Levels of a spiked oscillator, bounded by its classical partition function

In the continuum in three dimensions, H = −∇² + V(r) (ħ = 1, mass ½), with V(r) = r² + 1/r^(3/2). Bound the lowest level E for ℓ = 0, 1, 2, 3, 5, 7 and 10, from integrals of the Boltzmann factor e^(−tV). Errors, in brackets, are relative to the kinetic energy.

Bounds are rounded outwards (lower ones down, upper ones up); Hardy's bound may have an extra margin. Errors come from the printed numbers, unless stated otherwise.

Dividing out r^ℓ makes each of these levels a ground state in D = 3 + 2ℓ dimensions. There the classical partition function is Z = cJ/t^(D/2), with J = ∫r^(D−1) e^(−tV) dr and c = 2^(1−D)/Γ(D/2). Golden–Thompson gives e^(−tE) ≤ Z for every t (Symanzik's bound). One can instead bound the kinetic energy by the density's entropy (log-Sobolev), and then use Gibbs' variational principle. That raises the bound to E ≥ (D ln(e/2) − ln Z)/t, which is exact for an oscillator. For comparison, Hardy's inequality gives E ≥ min[V + 0.25(D − 2)²/r²]. From above, ψ = e^(−tV/2) has the energy ⟨V⟩ + 0.25t²⟨V′²⟩, where V′ = 2r − 1.5/r^(5/2). Integrals are enclosed in interval arithmetic, and errors are measured from the middle of a validated node count's interval.

For ℓ = 0, D = 3, c = 1/(2√π) and 4.141 < E < 4.142, with a kinetic energy near 1.22.
- Hardy's inequality gives the minimum of V + 0.25/r², at r ≈ 1.0, so E ≥ 2.24 (156%).
- Symanzik, at t = 1.7: J ≈ 0.02841 and ln Z ≈ −5.622, so E ≥ 3.30 (69%).
- Log-Sobolev, at t = 1.2: J ≈ 0.1004, so tE is at least about 0.921 + 3.838, and E ≥ 3.96 (15%). Numerically, Gibbs' step causes 64% of the unrounded error.
- The trial state, at t = 0.82: ⟨V⟩ ≈ 3.083 and ⟨V′²⟩ ≈ 8.0249, so E ≤ 4.44 (24%).

The log-Sobolev bound in the other sectors:
ℓ | c | t | J | ln Z | lower
1 | 1/(12√π) | 1.1 | 0.25700 | −4.6542 | 5.625 (1.4%)
2 | 1/(120√π) | 1.05 | 0.853160 | −5.68943 | 7.4641 (0.25%)
3 | 1/(1680√π) | 1.03 | 3.45752 | −6.89138 | 9.3718 (0.073%)
5 | 1/(665280√π) | 1.016 | 98.40786 | −9.494384 | 13.27113 (0.011%)
7 | 1/(518918400√π) | 1.01 | 5175.872 | −12.172437 | 17.21676 (0.0031%)
10 | 1/(28158588057600√π) | 1.006 | 4681775.0 | −16.2508444 | 23.169442 (0.00074%)

The other two lower bounds, the trial state's upper bound, and the true level with its uncertified kinetic energy:
ℓ | Hardy | Symanzik | trial state | E between | ⟨T⟩
1 | 3.69 (86%) | 4.43 (54%) | 5.77 (5.0%) | 5.6568 and 5.6569 | 2.28
2 | 5.48 (60%) | 5.71 (53%) | 7.511 (1.2%) | 7.47254 and 7.47255 | 3.33
3 | 7.38 (46%) | 7.08 (53%) | 9.389 (0.32%) | 9.37497 and 9.37498 | 4.36
5 | 11.27 (31%) | 9.90 (53%) | 13.2750 (0.049%) | 13.271856 and 13.271857 | 6.40
7 | 15.21 (24%) | 12.77 (53%) | 17.21801 (0.012%) | 17.217024 and 17.217025 | 8.42
10 | 21.1 (18%) | 17.1 (53%) | 23.16983 (0.0027%) | 23.1695265 and 23.1695266 | 11.4

Hardy beats Symanzik for ℓ = 3, 5, 7 and 10, but never beats log-Sobolev here.